Pairing of 14 active neutrons in the orbits above ¹³²Sn: quasi-spin bounds

Above a frozen core, the model keeps four levels (f7/2, p3/2, p1/2, h9/2) at ε = 0, 0.9, 1.4, 1.6 MeV, with room for Ω = 4, 2, 1, 5 time-reversed pairs. All 14 neutrons are paired (seniority 0). With p_j pairs in level j, and S₊ = Σ S_j₊ creating a pair in any state,
H = 1.8 p₂ + 2.8 p₃ + 3.2 p₄ − G S₊S₋, G = 0.06 MeV.
Bound the lowest energy E in this sector.

Bounds are rounded outwards (lower ones down, upper ones up), and the terms that go into them to the safe side. Gaps come from the printed numbers, unless stated otherwise.

The levels are quasi-spins 2, 1, 1/2, 5/2, with S_j₊S_j₋ = p_j(Ω_j − p_j + 1). The Fermi sea p = (4, 2, 1, 0) gives E ≤ 6.4 − 0.06·(4·1 + 2·1 + 1·1) = 5.98. The total quasi-spin is ≤ 6, so its Casimir gives S₊S₋ ≤ 7·6 = 42 and E ≥ 6.4 − 0.06·42 = 3.88. The state φ that attains 42 fills each level to 7/12, and has energy (7/12)·22.4 − 2.52 ≤ 10.5467.

Schur complement. The state φ draws 7 of 12 places without replacement, so its energy variance is (7·5/11)·[65.52/12 − (22.4/12)²] ≤ 6.28586. Orthogonal to φ the quasi-spin is ≤ 5, so S₊S₋ ≤ 6·5 and H ≥ 6.4 − 0.06·30 = 4.6. With φ's energy rounded down, the lower root of (10.54666 − E)(4.6 − E) = 6.28586 gives E ≥ 3.6840.

Two-level pieces. Write H as a sum of three pieces, each with one step of the spectrum and a share of G, so that E is at least the sum of their minima. With q pairs above level k, a piece is tridiagonal in q, for two quasi-spins that Perron–Frobenius makes maximal.
k | piece | quasi-spins | q | lowest ≥
1 | 1.8 q − 0.0006 S₊S₋ | 2, 4 | 3 to 7 | 5.38678
2 | 1 q − 0.0378 S₊S₋ | 3, 3 | 1 to 6 | 0.42571
3 | 0.4 q − 0.0216 S₊S₋ | 7/2, 5/2 | 0 to 5 | −0.24200
Piece 1 has diagonal (5.3868, 7.1844, 8.9844, 10.7868, 12.5916) and off-diagonal −0.0006·(√80, √120, √108, √56). Shifted by −5.38678, its pivots are 2.00×10⁻⁵, 0.358, 3.60, 5.40, 7.2 > 0.
Piece 2 has diagonal (0.5464, 1.244, 2.0928, 3.0928, 4.244, 5.5464) and off-diagonal −0.0378·(√60, √120, 12, √120, √60). Shifted by −0.42571, its pivots are 0.121, 0.108, 0.0788, 0.0567, 0.793, 5.0 > 0.
Piece 3 has diagonal (−0.1512, 0.0328, 0.3032, 0.66, 1.1032, 1.6328) and off-diagonal −0.0216·(√35, √96, √135, √128, √75). Shifted by 0.24200, its pivots are 0.0908, 0.0950, 0.0735, 0.0453, 0.0276, 0.61 > 0.
Summing all three, E ≥ 5.5704.

Barta. No off-diagonal element of H is positive, so E is at least the least local energy Hψ/ψ of any ψ > 0. With the amplitude Π x_j^p_j on each placement of the 7 pairs, Hψ/ψ = Σ 2ε_j p_j − G[7 + (Σ p_j/x_j)(Σ (Ω_j − p_j) x_j)]. For x = 1, 0.6774, 0.3355, 0.1165, the five lowest of the 26 fillings p and the highest are
(4, 2, 1, 0): 6.4 − 0.06·(7 + 9.9331·0.5825) ≥ 5.6328
(4, 2, 0, 1): 6.8 − 0.06·(7 + 15.53616·0.8015) ≥ 5.6328
(2, 0, 0, 5): 16 − 0.06·(7 + 44.91846·3.6903) ≥ 5.6342
(4, 0, 0, 3): 9.6 − 0.06·(7 + 29.75108·1.9233) ≥ 5.7467
(4, 1, 0, 2): 8.2 − 0.06·(7 + 22.64362·1.3624) ≥ 5.9290
(1, 2, 1, 3): 16 − 0.06·(7 + 32.68417·3.233) ≥ 9.2399
So E ≥ 5.6328.

Pair vibrations (RPA). Close the lowest two levels, with six pairs and energy 3.6. Let b = S_j₋/√Ω_j above and S_j₊/√Ω_j below. Then b†b is at most the number of excitations and [b, b†] ≤ 1, so Bogoliubov's sum of squares for true bosons, if stable, still bounds H from below. The modes solve
4/z + 2/(z − 1.8) + 1/(2.8 − z) + 5/(3.2 − z) = 1/0.06.
At z = 2.57804 the left side is at most 1.55157 + 2.57057 + 4.50532 + 8.03911 < 1/0.06, so this chemical potential is stable, and the roots below that are ≤ 0.25205 and 2.01797. Their shifts from the closed levels give the zero-point energy, and the extra pair counts at the chemical potential, so E ≥ 3.6 + 2.57804 − (0.25205 − 0) − (2.01797 − 1.8) ≥ 5.7080.

The projected BCS state (S₁₊ + 0.41 S₂₊ + 0.11 S₃₊ + 0.035 S₄₊)⁷|0⟩/7! has a squared norm of about 0.000556, the t⁷ coefficient of (1 + t)⁴ (1 + 0.1681 t)² (1 + 0.0121 t) (1 + 0.001225 t)⁵. It has ⟨p⟩ ≈ 3.98, 1.94, 0.676, 0.398 and, from unrounded values, Σ 2ε_j⟨p_j⟩ ≤ 6.666681 and ⟨S₊S₋⟩ ≥ 14.413703, so E ≤ 6.666681 − 0.06·14.413703 ≤ 5.80186. Barta's least and greatest local energies Hψ/ψ for a converged ψ > 0 (26 components, 10 ms) give 5.79808 ≤ E ≤ 5.79809, with ⟨p⟩ ≈ 3.98, 1.94, 0.668, 0.410. That upper bound is a gain of 0.18191 MeV on the sea, of which this projected state misses 2.1%.

The column G = 0.06 gives the gap from each lower bound above to 5.79809, as a share of that gain. The other two use their own gains, and retuned, unrounded bounds.
method | G = 0.015 | G = 0.06 | G = 0.24 | time
Casimir | 7607% | 1054% | 124% | <1 ms
Schur | 17531% | 1162% | 81% | <1 ms
two-level pieces | 370% | 125% | 11% | 40 ms
Barta | 196% | 91% | 13% | 30 ms
bosons | 7.9% | 50% | 71% | 40 ms